Deep tunnelling of SiD₃ in 1,1-difluorodisilane

The SiD₃ group of 1,1-difluorodisilane (SMILES F[SiH](F)[SiH3]) turns about its Si–Si bond. In cm⁻¹, on 2π-periodic functions,

H = −1.63 d²/dφ² + V, V = 271(1 − cos 3φ)/2 + 3(1 − cos 6φ)/2.

V was fitted to MP2/def2-TZVP energies along a relaxed scan, and F = 1.63 comes from the reduced moment of inertia; the rounded numbers define H.

The ground state, of energy E₀, has period 2π/3. The lowest level whose state gains a phase exp(2πi/3) over that angle lies higher by δ. Bound δ without subtracting two energies. All claims are about this model, not about experiment.

Bounds on E₀, δ and the integrals M and R are rounded outwards (lower ones down, upper ones up), but the tabulated q± and ψ± to the nearest. Ratios, percentages and bounds on δ come from the printed numbers.

Put θ = 3φ, let ψ be the ground state, and write M = ∫ψ² dθ and R = ∫ψ⁻² dθ over one period. Write the other state as fψ, with f(θ + 2π) = exp(2πi/3)f(θ). Then δ = min 14.67∫ψ²|f′|²/∫ψ²|f|². Over any period f changes by √3|f|, so by Cauchy–Schwarz 3|f|² ≤ R∫ψ²|f′|², and δ ≥ 44.01/(MR). Since 4·3 < 271, V rises all the way from θ = 0 to π, and ψ falls. Now try f = 1 + (exp(2πi/3) − 1)t, with t(θ) = R⁻¹∫₀^θ ψ⁻². It has |f|² = 1 − 3t(1 − t), and ψ²t ≤ θ/R up to π, so ∫ψ²|f|² ≥ M − 3π²/R and δ ≤ 44.01/(MR − 3π²).

A rough E₀ is enough. With c = cos θ, exp(2.06c) has local energy 76.24639 − 105.2798c + 59.25361c² ≥ 29.4, which is Barta's lower bound. The state cos^8(θ/2) has ⟨c⟩ = 8/9 and energy 14.67·8²/60 + 271/18 + 3·17/(9·10) ≈ 15.65 + 15.06 + 0.57. So 29.4 ≤ E₀ ≤ 31.3.

Start at the barrier top with ψ = 1, ψ′ = 0, and follow ψ″ = qψ, q = (V − E₀)/14.67, into the well. By Sturm's comparison a larger q makes ψ larger. On 6 steps of 30°, use q₊ = (max V − 29.4)/14.67 or q₋ = (min V − 31.3)/14.67, with values of ψ± at each step's end:

θ | V | q₋ | q₊ | ψ₋ | ψ₊
180° to 150° | 271.0 to 253.6 | 15.15 | 16.47 | 3.90 | 4.25
150° to 120° | 253.6 to 205.5 | 11.87 | 15.28 | 24.8 | 33.0
120° to 90° | 205.5 to 138.5 | 7.307 | 12.00 | 115 | 215
90° to 60° | 138.5 to 70.0 | 2.638 | 7.437 | 346 | 1010
60° to 30° | 70.0 to 18.9 | −0.8450 | 2.768 | 618 | 3080
30° to 0° | 18.9 to 0.0 | −2.134 | −0.7155 | held | 5620

The first entries are cosh(3.893π/6) and cosh(4.058π/6). ψ₋ is held constant from the step on which it would turn down, since the true ψ keeps rising. Integrating exactly, M ≤ 2∫ψ₊² ≤ 2.58×10⁷ and R ≤ 2∫ψ₋⁻² ≤ 0.515, which already proves δ ≥ 3.31×10⁻⁶ cm⁻¹. The table refines the steps, and its starred rows use 31.16 ≤ E₀ ≤ 31.161, from 11 plane waves and a Schur complement.

steps | M | R | δ | upper/lower | time
6 | [717000, 2.58×10⁷] | [0.493, 0.515] | [3.31×10⁻⁶, 0.000125] | 38 | 2 ms
20 | [2780000, 8770000] | [0.4939, 0.4991] | [1.00×10⁻⁵, 3.21×10⁻⁵] | 3.2 | 3 ms
100 | [4230000, 5900000] | [0.4946, 0.4972] | [1.50×10⁻⁵, 2.11×10⁻⁵] | 1.41 | 9 ms
500 | [4590000, 5450000] | [0.4948, 0.4970] | [1.62×10⁻⁵, 1.94×10⁻⁵] | 1.20 | 40 ms
2500 | [4670000, 5360000] | [0.4948, 0.4970] | [1.65×10⁻⁵, 1.91×10⁻⁵] | 1.16 | 200 ms
2500* | [4716000, 4756000] | [0.496734, 0.496757] | [1.862×10⁻⁵, 1.879×10⁻⁵] | 1.0091 | 200 ms
20000* | [4732900, 4738100] | [0.4967437, 0.4967476] | [1.8698×10⁻⁵, 1.8720×10⁻⁵] | 1.0012 | 1.5 s

At 2500 steps the rough E₀ accounts for 94% of ln(upper/lower). In the end E₀ is known to 0.001 cm⁻¹ and δ to 2.2×10⁻⁸, or 0.12% of itself; subtraction would need both levels to 10 digits (uncertified, it gives 1.8708×10⁻⁵). Half a tunnelling period of the SiD₃ group in 1,1-difluorodisilane is about 8.9×10⁻⁷ s. Mathieu's deep-well formula 88.02·√(2/π)·s^(3/4)·exp(−4√s), with s = 271/14.67 ≈ 18.4731 and the term 3(1 − cos 6φ)/2 ignored, gives 2.14×10⁻⁵, or 1.14 times the lower bound.

Gaps and ratios use the printed bounds unless stated. Intermediate decimals and uncertified values are each rounded from full precision. The final bounds are the row with 20000 steps, and the worked staircase is the first row.